Certified correlations of a spin-(3/2, ½, ½, ½) Heisenberg strip with four sites, one square and one pendant spin per cell

Each cell n ∈ ℤ has spins aₙ, bₙ, cₙ and dₙ of lengths 3/2, ½, ½ and ½ (ħ = 1), and

H = Σₙ [−aₙ·bₙ − aₙ·cₙ − cₙ·dₙ + 1.5 (cₙ·cₙ₊₁ + dₙ·aₙ₊₁)].

Bound the mean of O = dₙ·aₙ₊₁, averaged over n, in every ground state, and then other correlations.

Bounds, including those on probabilities, are rounded outwards (lower ones down, upper ones up). Widths and probabilities come from the printed bounds.

The spectrum of O runs from −1.25 to 0.75. A matrix-product state of bond dimension χ = 48 has energy at most U = −3.9327 per cell. A ground state of H is a trial state for H + tΣₙO, so if that operator's energy is at least L(t), then t⟨O⟩ ≥ L(t) − U.

For t = −1, that operator is the sum of the translates of

K = −a₂·b₂ − a₂·c₂ − c₁·d₁ + 1.5 c₁·c₂ + 0.5 d₁·a₂.

The sectors of K begin at −1.220 for total spin ½, −3.024 for 3/2, −2.153 for 5/2 and −1 for 7/2. So ⟨O⟩ ≤ (−3.024 + 3.9327)/(−1) ≤ −0.908.

Averaged over translations, any state's density matrix on the consecutive sites c₁, d₁, a₂, b₂, c₂, d₂, a₃, b₃, c₃ (written c₁…c₃) has equal marginals on its first and last five spins. Minimizing the energy over all such matrices, at round values of t picked with hindsight from the optimization below, gives:

t | L(t) | ⟨O⟩
−2 | −2.294 | ≤ −0.819
−1 | −2.836 | ≤ −1.096
−0.5 | −3.416 | ≤ −1.033
5 | −10.174 | ≥ −1.249
10 | −16.403 | ≥ −1.248
20 | −28.889 | ≥ −1.248

With t optimized for each side, and shown rounded, the interval closes as follows. Each row rests on separate certificates, which are not printed. At infinite t, H drops out, which leaves a bound on O alone, such as an end of its spectrum. Widths are fractions of the operator's spectral range.

best cluster tried of each length, by L(0) | L(0) | best t (lower, upper) | ⟨O⟩ | width | time
c₁…c₂ | −4.206 | ∞, −1.618 | −1.25 to −0.985 | 13% | 0.05 s
c₁…d₂ | −4.195 | ∞, −1.528 | −1.25 to −0.990 | 13% | 0.09 s
c₁…a₃ | −4.189 | ∞, −1.528 | −1.25 to −0.992 | 13% | 0.2 s
b₁…a₃ | −4.189 | ∞, −1.528 | −1.25 to −0.992 | 13% | 0.3 s
c₁…c₃ | −4.012 | 8.9, −1.16 | −1.247 to −1.099 | 7.4% | 1 s

Without any U, c₁…c₃ allows −1.25 to 0.75; with U = −3.24999 (χ = 1), −1.25 to −0.647; with U = −3.786 (χ = 2), −1.25 to −0.989; with U = −3.913 (χ = 4), −1.249 to −1.083.

The same method bounds other means. The last two columns, from the density matrix that gives L(0) and from the trial state, are uncertified.

operator | spectral range | proved on c₁…c₃ | width | at L(0) | trial state
aₙ·bₙ | 2 | 0.605 to 0.75 | 7.3% | 0.715 | 0.715
aₙ·cₙ | 2 | 0.563 to 0.742 | 9.0% | 0.688 | 0.672
cₙ·dₙ | 1 | 0.138 to 0.241 | 10% | 0.204 | 0.192
cₙ·cₙ₊₁ | 1 | −0.451 to −0.317 | 13% | −0.401 | −0.368
dₙ·aₙ₊₁ | 2 | −1.247 to −1.099 | 7.4% | −1.202 | −1.201
bₙ·cₙ | 1 | 0.160 to 0.25 | 9.0% | 0.237 | 0.231
bₙ·dₙ | 1 | 0.094 to 0.25 | 16% | 0.227 | 0.191
cₙ·aₙ₊₁ | 2 | −1.010 to −0.576 | 22% | −0.821 | −0.760
dₙ·bₙ₊₁ | 1 | −0.365 to −0.120 | 25% | −0.242 | −0.241

These averages over n have consequences. The spins aₙ and bₙ add up to 1 with mean probability 0.0 to 7.3%. The spins aₙ and cₙ add up to 1 with mean probability 0.4 to 9.4%. The spins cₙ and cₙ₊₁ are entangled for at least some n, as −0.317 < −0.25, the limit for separable states, and form a singlet with mean probability 56.7 to 70.1%. The spins dₙ and aₙ₊₁ are entangled for at least some n, as −1.099 < −0.75.